Densest packings on the close-packed bilayer that avoid given separations

The infinite close-packed bilayer consists of the integer points (x, y, z) with z = 0 or 1 and x − y ≡ z mod 3, with metric R² = x² + xy + y² + 2z². Each site has an occupation n = 0 or 1. Pairs fall into symmetry classes, and no two particles may form a pair of an excluded class.

class | R² | example | pairs per site
1′ | 3 | (0,0,0) to (1,0,1), Δz = ±1 | 3/2
2 | 6 | (0,0,0) to (0,2,1) | 3/2
3′ | 9 | (0,0,0) to (2,1,1), Δz = ±1 | 3
4 | 12 | (0,0,0) to (2,2,0) | 3
5 | 15 | (0,0,0) to (1,3,1) | 3

Bound the greatest density θ of this hard-core gas, over all configurations, when the excluded classes are {1′, 3′}, {1′, 2, 3′}, {1′, 2, 3′, 4} or {1′, 2, 3′, 4, 5}.

An inequality that holds in every state of a small cluster can be averaged over all the cluster's symmetry images. That makes it a linear constraint on θ = ⟨n⟩ in any configuration, periodic or not. Below, a, b, c, … are the values on a cluster's sites, in order, and brackets give the classes of their pairs.

Excluding {1′, 3′}.
On the pair a (0,0,0), b (1,0,1) [excluded], ⟨(1−a)(1−b)⟩ = 1 − 2θ ≥ 0. Hence θ ≤ 1/2.
With particles only where z ≡ 1 mod 2 (2-site cell), θ = 1/2 is attained.

Excluding {1′, 2, 3′}. The bound θ ≤ 1/2 still holds.
With the same packing, θ = 1/2 is attained.

Excluding {1′, 2, 3′, 4}.
On the right triangle a (0,0,0), b (2,2,0), c (0,2,1) [all pairs excluded], only one particle fits, so 1 − 3θ ≥ 0. Hence θ ≤ 1/3.
On a (1,−2,0), b (4,−2,0), c (2,−1,0), d (0,0,0), e (3,0,0), f (−2,1,0), g (1,1,0), k (−1,2,0), l (2,2,0), m (0,3,0), o (2,−2,1), p (0,−1,1), r (3,−1,1), s (1,0,1), t (4,0,1), u (−1,1,1), v (2,1,1), w (0,2,1), β (−2,3,1), γ (1,3,1), add these lines, whose means follow the arrows:
  −(b + c + d + f + l + m + o + p + t + v + w + β) − 2(e + k + r + u) → −20θ
  ab + af + tγ + βγ − 2(ag + sγ) → 0, in a further class 3, with R² = 9
  ep + ko + lu + mr − (av + aw + cγ + dγ) → 0, in a further class 5, with R² = 15
  bu + eβ + fr + kt − (at + aβ + bγ + fγ) → 0, in a further class 7′, with R² = 21
Over 423 allowed states the least sum is −4, so 1 − 5θ ≥ 0. Hence θ ≤ 1/5.
With particles only where y + 5z ≡ 0, 1 mod 10 (20-site cell), θ = 1/5 is attained.

Excluding {1′, 2, 3′, 4, 5}.
On a (1,−2,0), b (4,−2,0), c (2,−1,0), d (0,0,0), e (3,0,0), f (4,1,0), g (−1,2,0), k (2,2,0), l (0,3,0), m (2,−2,1), o (3,−1,1), p (4,0,1), r (−1,1,1), s (0,2,1), t (1,3,1), add:
  2b − (c + d + e + g + k + l + m + p) − 2(o + r + t) → −12θ
  cd + ek + mo + op − (ad + bc + be + fk) → 0, in a further class 1, with R² = 3
  dl + gk + mr + pt − 2(ab + bf) → 0, in class 3
  dp + km − 2bs → 0, in a further class 6, with R² = 18
  mt + pr − (bg + bl) → 0, in a further class 7, with R² = 21
Over 100 allowed states the least sum is −2, so 1 − 6θ ≥ 0. Hence θ ≤ 1/6.
With particles only where 3x + z ≡ 0 mod 9 (6-site cell), θ = 1/6 is attained.

excluded classes | sites in the largest cluster that the bound uses | upper bound | packing's density | gap relative to that density
{1′, 3′} | 2 | 1/2 | 1/2 | 0
{1′, 2, 3′} | 2 | 1/2 | 1/2 | 0
{1′, 2, 3′, 4} | 20 | 1/5 | 1/5 | 0
{1′, 2, 3′, 4, 5} | 15 | 1/6 | 1/6 | 0